Proving the ground-state spin of a tetrahedron of two-orbital ions with nine electrons as the hopping varies

The cluster has eight orbitals and nine electrons, with model parameters in eV:
- ions A, B, C and D: orbitals a and b at ε = 0, with b raised by 0.5; U = 4, J = 0.8
Each atom has Σ εᵢnᵢ + U Σ nᵢ↑nᵢ↓, plus Kanamori's (U − 5J/2)nᵢnⱼ − 2J Sᵢ·Sⱼ + J(c†ᵢ↑c†ᵢ↓cⱼ↓cⱼ↑ + h.c.) for each pair of its orbitals. The hopping −t Σσ (c†ᵢσ cⱼσ + h.c.) has t = 1.4 for A(a)–B(a), B(a)–C(a), C(a)–D(a), A(a)–D(a), A(a)–C(a) and B(a)–D(a); t = 0.7 for A(b)–B(b), B(b)–C(b), C(b)–D(b), A(b)–D(b), A(b)–C(b) and B(b)–D(b).

Let H(λ) be this Hamiltonian with every hopping multiplied by λ. E(S) is the finite model's lowest energy with nine electrons and total spin S. Which spin is lowest at each point of 0.2 ≤ λ ≤ 1.2?

Lower bounds are rounded down (after a tiny safety margin that can shift even round values), intervals where the spin is proved are rounded inwards, and those that contain a crossing outwards. Percentages come from the printed intervals.

Values on a grid prove nothing in between, but each E is a minimum of functions linear in λ, and so is concave. It therefore lies above the chord through any two lower bounds, between their points, and below the straight line ⟨H(λ)⟩ of any one trial state, whose slope is that state's hopping energy per unit λ. The lower bounds below come from verified Cholesky factorizations (the numbers of multiplets are 1344 for S = 3/2, 216 for S = 5/2 and eight for S = 7/2; 25 s in all), and the lines from the lowest state at each point, rounded upwards.

λ | E(3/2) ≥ | line above E(3/2) | E(5/2) ≥ | line above E(5/2) | E(7/2) ≥ | line above E(7/2) | other spins ≥
0.2 | 14.1238 | 14.904 − 3.9005λ | 14.0371 | 14.8569 − 4.0986λ | 13.9599 | 14.8001 − 4.1999λ | 14.2397
0.49 | 12.8261 | 15.2585 − 4.9638λ | 12.7444 | 15.0968 − 4.8005λ | 12.7419 | 14.8001 − 4.1999λ | 13.0475
0.5 | 12.7763 | 15.2725 − 4.9921λ | 12.6963 | 15.108 − 4.8232λ | 12.6999 | 14.8001 − 4.1999λ | 13.0006
0.8 | 11.1706 | 15.6975 − 5.6584λ | 11.1519 | 15.5153 − 5.454λ | 11.4399 | 14.8001 − 4.1999λ | 11.4687
0.9 | 10.5966 | 15.8327 − 5.8177λ | 10.5973 | 15.6691 − 5.6352λ | 11.0199 | 14.8001 − 4.1999λ | 10.9151
1 | 10.0079 | 15.9618 − 5.9538λ | 10.0255 | 15.8241 − 5.7985λ | 10.5999 | 14.8001 − 4.1999λ | 10.3451
1.2 | 8.7942 | 16.2009 − 6.1721λ | 8.8374 | 16.1219 − 6.0703λ | 9.7599 | 14.8001 − 4.1999λ | 9.1362

The lines above E(5/2) from λ = 0.5 and 0.8 meet at λ ≈ 0.6457, at a height of 11.9937. The nearest rival chord, under E(3/2), is at 11.9965 there and clears both ends too, so S = 5/2 on that whole interval. Between λ = 0.49 and 0.5, the chord under E(5/2) minus the line 14.8001 − 4.1999λ above E(7/2) goes from 0.002251 to −0.00385, which gives S = 7/2 from 0.49 up to 0.4936. Between λ = 0.5 and 0.49, the chord under E(7/2) minus the line 15.108 − 4.8232λ above E(5/2) goes from 0.0035 to −0.002732, which gives S = 5/2 from 0.5 down to 0.4944. Between λ = 1 and 0.9, the chord under E(5/2) minus the line 15.9618 − 5.9538λ above E(3/2) goes from 0.0175 to −0.00608, which gives S = 3/2 from 1 down to 0.926. The points were chosen one at a time, each near the middle of a long stretch that was still open. Using every interval's chords and the lines from its two ends, they decide this much:

point added | proved | share of the range left open
0.2 and 1.2 | S = 7/2 on (0.2, 0.27); S = 3/2 on (1.16, 1.2) | 89%
0.5 | S = 7/2 on (0.2, 0.48); S = 5/2 on (0.5, 0.59); S = 3/2 on (1.14, 1.2) | 57%
0.8 | S = 7/2 on (0.2, 0.48); S = 5/2 on (0.5, 0.83); S = 3/2 on (1.09, 1.2) | 28%
1 | S = 7/2 on (0.2, 0.48); S = 5/2 on (0.5, 0.85); S = 3/2 on (0.95, 1.2) | 12%
0.9 | S = 7/2 on (0.2, 0.485); S = 5/2 on (0.495, 0.892); S = 3/2 on (0.899, 1.2) | 1.7%
0.49 | S = 7/2 on (0.2, 0.4936); S = 5/2 on (0.4944, 0.8921); S = 3/2 on (0.8981, 1.2) | 0.68%

The octet and the sextet cross somewhere in 0.4936 ≤ λ ≤ 0.4944. At λ = 0.49 their lines' slopes are −4.1999 and −4.8005, so raising λ favours the sextet. The sextet and the quartet cross somewhere in 0.8921 ≤ λ ≤ 0.8981. At λ = 0.9 their lines' slopes are −5.6352 and −5.8177, so raising λ favours the quartet.